Classical Heisenberg spins on the AlB₂-type lattice, with J₁, J₂, J₃, J₃′ and J₄

The infinite AlB₂-type lattice consists of the integer points (x, y, z) with z even and x − y divisible by 3 (type A), or z odd and x − y not divisible by 3 (type B), with metric R² = 2x² + 2xy + 2y² + z². Each site has a classical unit vector S in three dimensions, and H = Σ J Sᵢ·Sⱼ, counting each pair once, with couplings labelled by symmetry class.

class | R² | example | pairs per site
1 | 2 | (1,0,1) to (0,1,1), B–B | 1
2 | 3 | (0,0,0) to (1,0,1), A–B | 4
3 | 4 | (1,0,−1) to (1,0,1), B–B | 2/3
3′ | 4 | (0,0,0) to (0,0,2), A–A | 1/3
4 | 6 | (0,1,−1) to (1,0,1), B–B, Δz = ±2 | 2

Bound the ground-state energy per site, E₀, for (J₁, J₂, J₃, J₃′, J₄) = (−20, 7, 11, 2, 1), (10, 4, 1, 4, 3), (−8, −5, 3, 7, 3) and (−20, 18, 16, 13, −13).

Decimal bounds are rounded outwards (lower ones down, upper ones up). Gaps come from the printed bounds.

The Luttinger–Tisza method relaxes |S| = 1 on every site to ⟨|S|²⟩ = 1 on average. The energy is then a quadratic form in Fourier modes, so E₀ ≥ min λ(k), where λ is the lowest eigenvalue of Λ = ½ Σ J e^(ik·r), summed over the separations r from one sublattice to another. Here k·r = ux + vy + wz, and the sublattices are those of (0,0,0), (0,1,1) and (1,0,1). The nonzero upper entries are
Λ₁₁ = J₃′ cos 2w
Λ₁₂ = (1/2)J₂(e^(i(u−v+w)) + e^(i(u−v−w)) + e^(i(v+w)) + e^(i(v−w)) + e^(i(−u+w)) + e^(i(−u−w)))
Λ₁₃ = (1/2)J₂(e^(i(u+w)) + e^(i(u−w)) + e^(i(−v+w)) + e^(i(−v−w)) + e^(i(−u+v+w)) + e^(i(−u+v−w)))
Λ₂₂ = Λ₃₃ = J₃ cos 2w
Λ₂₃ = (1/2)J₁(e^(i(u−v)) + e^(iv) + e^(−iu)) + (1/2)J₄(e^(i(u−v+2w)) + e^(i(u−v−2w)) + e^(i(v+2w)) + e^(i(v−2w)) + e^(i(−u+2w)) + e^(i(−u−2w)))

Symmetric points of the zone, with some exact eigenvalues, are:
k₁ = (0°, 0°, 0°): (2J₃ − 3J₁ − 6J₄)/2, and two more
k₂ = (0°, 0°, 90°): (3J₁ − 2J₃ − 6J₄)/2, −J₃′, (6J₄ − 3J₁ − 2J₃)/2
k₃ = (120°, 0°, 0°): J₃ (×2), J₃′
k₄ = (120°, 60°, 0°): (J₁ + 2J₃ + 2J₄)/2, and two more
k₅ = (120°, 0°, 90°): −J₃′, −J₃ (×2)
k₆ = (120°, 60°, 90°): (J₁ − 2J₃ − 2J₄)/2, −J₃′, (2J₄ − J₁ − 2J₃)/2

For (−20, 7, 11, 2, 1), in terms of each class's mean C = ⟨Sᵢ·Sⱼ⟩, the energy per site is E = −20C₁ + 28C₂ + (22/3)C₃ + (2/3)C₃′ + 2C₄ ≥ −58. A squared sum of the spins a, b, c, … of a cluster is never negative, and averaging it over the cluster's symmetry images constrains these means. Brackets give the classes of its pairs. Elaborate squares can do better than simple ones, but are listed only where they match the best bound from λ.
On the triangle a (1,0,−1), b (0,0,0), c (1,0,1) [ab, bc in class 2; ac in 3], ⟨|a + 2b + c|²⟩ = 6 + 8C₂ + 2C₃, so L₁ = 3 + 4C₂ + C₃ ≥ 0.
On the sites of L₁, L₂ = ⟨|a + b + c|²⟩ = 3 + 4C₂ + 2C₃ ≥ 0.
On the triangle a (0,0,0), b (1,0,1), c (0,0,2) [ab, bc in 2; ac in 3′], L₃ = ⟨|a + b + c|²⟩ = 3 + 4C₂ + 2C₃′ ≥ 0.
On (0,1,−1), (0,0,0), (1,0,1) [ab, bc in 2; ac in 4], L₄ = ⟨|a + b + c|²⟩ = 3 + 4C₂ + 2C₄ ≥ 0. So E + 41 = 4L₁ + (5/3)L₂ + (1/3)L₃ + L₄ + 20(1 − C₁) ≥ 0.
In floating point, λ = −38.0322, −44, 2, −2.3791, −11, −22 at the symmetric points. The least found is −44, at k₂. That is weaker than the bound so far. The eigenvector at (0°, 0°, 90°) would need |S|² = (0, 3/2, 3/2) on the sublattices.
Lyons and Kaplan fix ⟨|S|²⟩ on each type of site, so a shift of Λ’s diagonal that sums to zero costs unit spins nothing. Adding −259/25 on A and 259/50 on B lifts the least λ to −199/5, at k = (0°, 0°, 45.6°). A grid of N steps along each reciprocal period misses at most B(2π/N)²/8, where B sums bounds on Λ's second derivatives in those phases. With B = 173/4, the grid N = 8192 (refined only where needed, in interval arithmetic) has the least λ = −199/5, and so proves E₀ ≥ −39.8001, in 0.3 s.
Coplanar spins at azimuth k·r + φ on the site at r (one φ for each sublattice), with k = (0°, 0°, 45.6°), φ = (0°, 180°, 180°), all at polar angle 90° (as whenever none is given), have C = (1, −0.699663, −0.020942, −0.020942, −0.020942) and E ≤ −39.7999. So −39.8001 ≤ E₀ ≤ −39.7999. Relative to the size of the upper bound, the gaps were 46% (bonds), 3.0% (squares) and 0.00050% (Lyons–Kaplan, all from the grid and rounding).

For (10, 4, 1, 4, 3), E = 10C₁ + 16C₂ + (2/3)C₃ + (4/3)C₃′ + 6C₄ ≥ −34.
On the tetrahedron a (1,0,−1), b (0,0,0), c (1,0,1), d (0,1,1) [cd in 1; ab, bc, bd in 2; ac in 3; ad in 4], L₅ = ⟨|a + b + c + 2d|²⟩ = 7 + 4C₁ + 8C₂ + 2C₃ + 4C₄ ≥ 0.
On the tetrahedron a (0,0,0), b (1,0,1), c (0,1,1), d (0,0,2) [bc in 1; ab, ac, bd, cd in 2; ad in 3′], ⟨|a + b + c + d|²⟩ = 4 + 2C₁ + 8C₂ + 2C₃′, so L₆ = 2 + C₁ + 4C₂ + C₃′ ≥ 0. So E + 18 = (4/3)L₅ + (4/3)L₆ + (10/3)(1 + C₁) + 2(1 − C₃) + (2/3)(1 + C₄) ≥ 0.
Here λ = −23, −7, 1, −9.3899, −4, −4 at the symmetric points. The least found is −23, at k₁. That is weaker than the bound so far. The eigenvector at (0°, 0°, 0°) would need |S|² = (0, 3/2, 3/2) on the sublattices.
Adding −627/50 on A and 627/100 on B lifts the least λ to −16.7402, at k = (0°, 0°, 64.4°). With B = 29, the grid N = 8192 has the least λ = −16.7402, and so proves E₀ ≥ −16.7403, in 1 s.
Coplanar spins with k = (0°, 0°, 0°), φ = (0°, −104.5°, 104.5°) have C = (−0.8746197, −0.2503800, 1, 1, −0.8746197) and E ≤ −15.9999. Noncoplanar spins with k = (0°, 0°, 64.3°), φ = (0°, 180°, 180°) and polar angles (90°, 170.6°, 9.4°) have C = (−0.946649, −0.070828, 0.956682, −0.623880, −0.989967) and E ≤ −16.7335. So −16.7403 ≤ E₀ ≤ −16.7335. The gaps were 103% (bonds), 7.6% (squares) and 0.041% (Lyons–Kaplan).

For (−8, −5, 3, 7, 3), E = −8C₁ − 20C₂ + 2C₃ + (7/3)C₃′ + 6C₄ ≥ −115/3.
On the sites of L₄, L₇ = ⟨|a − b + c|²⟩ = 3 − 4C₂ + 2C₄ ≥ 0.
On the sites of L₁, L₈ = ⟨|a − b + c|²⟩ = 3 − 4C₂ + 2C₃ ≥ 0.
On the sites of L₃, L₉ = ⟨|a − b + c|²⟩ = 3 − 4C₂ + 2C₃′ ≥ 0.
On the sites of L₅, L₁₀ = ⟨|2a − b + c + d|²⟩ = 7 + 2C₁ − 8C₂ + 4C₃ + 4C₄ ≥ 0. So E + 93/4 = (17/6)L₇ + (5/6)L₈ + (7/6)L₉ + (1/12)L₁₀ + (49/6)(1 − C₁) ≥ 0.
Here λ = −18, −24, 3, −1.7284, −7, −10 at the symmetric points. The least found is −24.0678, at k = (0°, 0°, 76°). That is weaker than the bound so far. The eigenvector there would need |S|² = (0.2286, 1.3857, 1.3857) on the sublattices.
Adding −247/50 on A and 247/100 on B lifts the least λ to −23.1720, at k = (0°, 0°, 61.1°). With B = 127/4, the grid N = 8192 has the least λ = −23.1720, and so proves E₀ ≥ −23.1721, in 0.2 s.
Coplanar spins with k = (0°, 0°, 61.1°), φ = (0°, 0°, 0°) have C = (1, 0.48328, −0.53288, −0.53288, −0.53288) and E ≤ −23.1720. So −23.1721 ≤ E₀ ≤ −23.1720. The gaps were 65% (bonds), 0.34% (squares) and 0.00043% (Lyons–Kaplan, all from the grid and rounding).

For (−20, 18, 16, 13, −13), E = −20C₁ + 72C₂ + (32/3)C₃ + (13/3)C₃′ − 26C₄ ≥ −133. Better, E + 103 = (32/3)L₁ + (13/3)L₆ + (73/3)(1 − C₁) + 12(1 + C₂) + 26(1 − C₄) ≥ 0.
Here λ = −103.1925, −25, 13, −7, −16, −19 at the symmetric points. The least found is −103.1925, at k₁. That is weaker than the bound so far. The eigenvector at (0°, 0°, 0°) would need |S|² = (0.90, 1.05, 1.05) on the sublattices.
Adding −8 on A and 4 on B lifts the least λ to −103, at k₁.
Collinear spins with k = (0°, 0°, 0°), φ = (0°, 180°, 180°) have C = (1, −1, 1, 1, 1) and E = −103. So E₀ = −103. The gaps were 29% (bonds) and 0 (squares).